The ground-state spin of spins 3/2 on an elongated square pyramid

All 9 sites have spin s = 3/2. H = Σ J Sᵢ·Sⱼ over 16 bonds:
J = 1 on 1–2, 1–4, 1–5, 1–9, 2–3, 2–6, 2–9, 3–4, 3–7, 3–9, 4–8, 4–9, 5–6, 5–8, 6–7, 7–8
Without diagonalizing, which total spin from 1/2 to 27/2 has the least energy E(S)? M is the total Sᶻ.

Bounds, including those in the coupled state's steps, are rounded outwards (lower ones down, upper ones up). Differences and the percentage come from the printed bounds.

Lieb–Mattis fails on the loop 1–2–9–1, with its 3 antiferromagnetic bonds. A best collinear state turns 2, 4, 5, 7 down and frustrates 1–9, 3–9, for an energy −36 + 2×4.5 = −27 and |M| = 3/2.

S(A) sums the spins on the sites A, and a ⊗ b → c gives the sizes of two spins and of their sum. In a coupled state Sᵢ acts as gᵢS(A) (projection theorem), with g = 1 at first. Joining A to B adds the energy K times the product S(A)·S(B), where K = Σ J gᵢgⱼ over the bonds between them:
  Align S(1,3) to 3: g = 1/2.
  Align S(4,5,7) to 9/2: g = 1/3.
  S(4,5,7) with S₈, 9/2 ⊗ 3/2 → 3: product (12 − 24.75 − 3.75)/2 = −8.25, K = 3×1×(1/3) = 1, energy −8.25; g scales by (24.75 − 8.25)/12 = 11/8 and −3/8.
  S₂ with S(4,5,7,8), 3/2 ⊗ 3 → 9/2: product (24.75 − 3.75 − 12)/2 = 4.5, K = 0, energy 0; g scales by (3.75 + 4.5)/24.75 = 1/3 and 2/3.
  S(2,4,5,7,8) with S₆, 9/2 ⊗ 3/2 → 3: product (12 − 24.75 − 3.75)/2 = −8.25, K = 1×(1/3) + 2×1×(11/36) = 17/18, energy −187/24; g scales by (24.75 − 8.25)/12 = 11/8 and −3/8.
  S(1,3) with S(2,4…8), 3 ⊗ 3 → 1: product (2 − 12 − 12)/2 = −11, K = 2×1×(11/24)×(1/2) + 4×1×(121/288)×(1/2) = 187/144, energy −2057/144; g scales by 1/2 and 1/2.
  S(1…8) with S₉, 1 ⊗ 3/2 → 1/2: product (0.75 − 2 − 3.75)/2 = −2.5, K = 2×1×(1/4) + 1×(11/48) + 1×(121/576) = 541/576, energy < −2.348.
So min E ≤ −8.25 − 187/24 − 2057/144 − 2.348 < −32.674, with S = 1/2. A matrix-product state certifies E(1/2) ≤ −33.737. Any sector with a lower bound above that is out.

Split H − 3.5M into solvable pieces, whose minima add up to a lower bound. M′ is a piece's own M:
  0.25 S(1,2,9)² − 0.75M′ is least at spin 1/2: 0.25×0.75 − 0.75×(1/2) = −0.1875; likewise S(1,4,9)², S(2,3,9)² and S(3,4,9)²
  0.5 S(1,6)·S(2,5) − M′ is least at 3 ⊗ 3 → 1: 0.5×(−11) − 1×1 = −6.5; likewise S(1,8)·S(4,5), S(2,7)·S(3,6) and S(3,8)·S(4,7)
  0.5 S(5,7)·S(6,8) − 1.5M′ is least at 3 ⊗ 3 → 2: 0.5×(−9) − 1.5×2 = −7.5
Bonds in several pieces get their full J: 2×0.5 = 1 on 1–2, 1–5, 1–9, 5–6 (and bonds equivalent by symmetry). The pieces' fields total 2×1 + 2×0.75 = 3.5 on 1, 2, 3, 4; 1.5 + 2×1 = 3.5 on 5, 6, 7, 8; 4×0.75 = 3 on 9. The field missing on single spins costs at most 0.5×(3/2) = 0.75. Subtract the squares' s(s+1) terms, 11.25. The sum is −4×0.1875 − 4×6.5 − 7.5 − 0.75 − 11.25 = −46.25, so at M = S, E(S) ≥ −46.25 + 3.5S. That reaches −33.737 at S ≈ 3.58, and excludes S ≥ 9/2.

A moment bound minimizes ⟨H⟩ requiring only ⟨O†O⟩ ≥ 0 for spin polynomials O of a given degree (at degree 3, scalars and vectors on connected sites), and that S² acts as S(S+1) in the moments used. Optimality adds two facts about a sector's lowest state: ⟨[H, Sᵢ·Sⱼ×Sₖ]⟩ = 0, and ⟨[O, [H, O]]⟩ ≥ 0 for O = Σ c Sᵢ·Sⱼ. Certified bounds on E(S) (costs are for S = 1/2), with a dash where one wasn't run:
S | multiplets | degree 1 (9 moments, <0.1 s) ≥ | degree 2 (125, 0.1 s) ≥ | + optimality (125, 0.2 s) ≥ | + degree 3 (753, 1 s) ≥ | trial ≤
1/2 | 2400 | −46.542 | −33.889 | −33.853 | −33.751 | −33.737
3/2 | 4269 | −45.938 | −33.302 | −33.233 | −33.039 | −32.997
5/2 | 5256 | −44.555 | −31.745 | – | – | –
7/2 | 5300 | −42.414 | −29.421 | – | – | –
The spins not listed are already excluded.

Degree 1 removes none; degree 2 removes S = 3/2, 5/2 and 7/2. E(1/2) is enclosed to 0.014 (0.041% of 33.737). So the ground state has S = 1/2, and not the collinear 3/2. The lowest level of another spin lies between −33.039 + 33.737 = 0.698 and −32.997 + 33.751 = 0.754 higher. In H − hM, no higher spin crosses before h = 0.698.

Uncertified, symmetrized ⟨Sᵢ·Sⱼ⟩ at S = 1/2 in the last relaxation (trial state in brackets), for one bond of each symmetry class: −2.37 (−2.37) on 1–2, −2.63 (−2.63) on 1–5, −0.76 (−0.75) on 1–9, −2.68 (−2.68) on 5–6.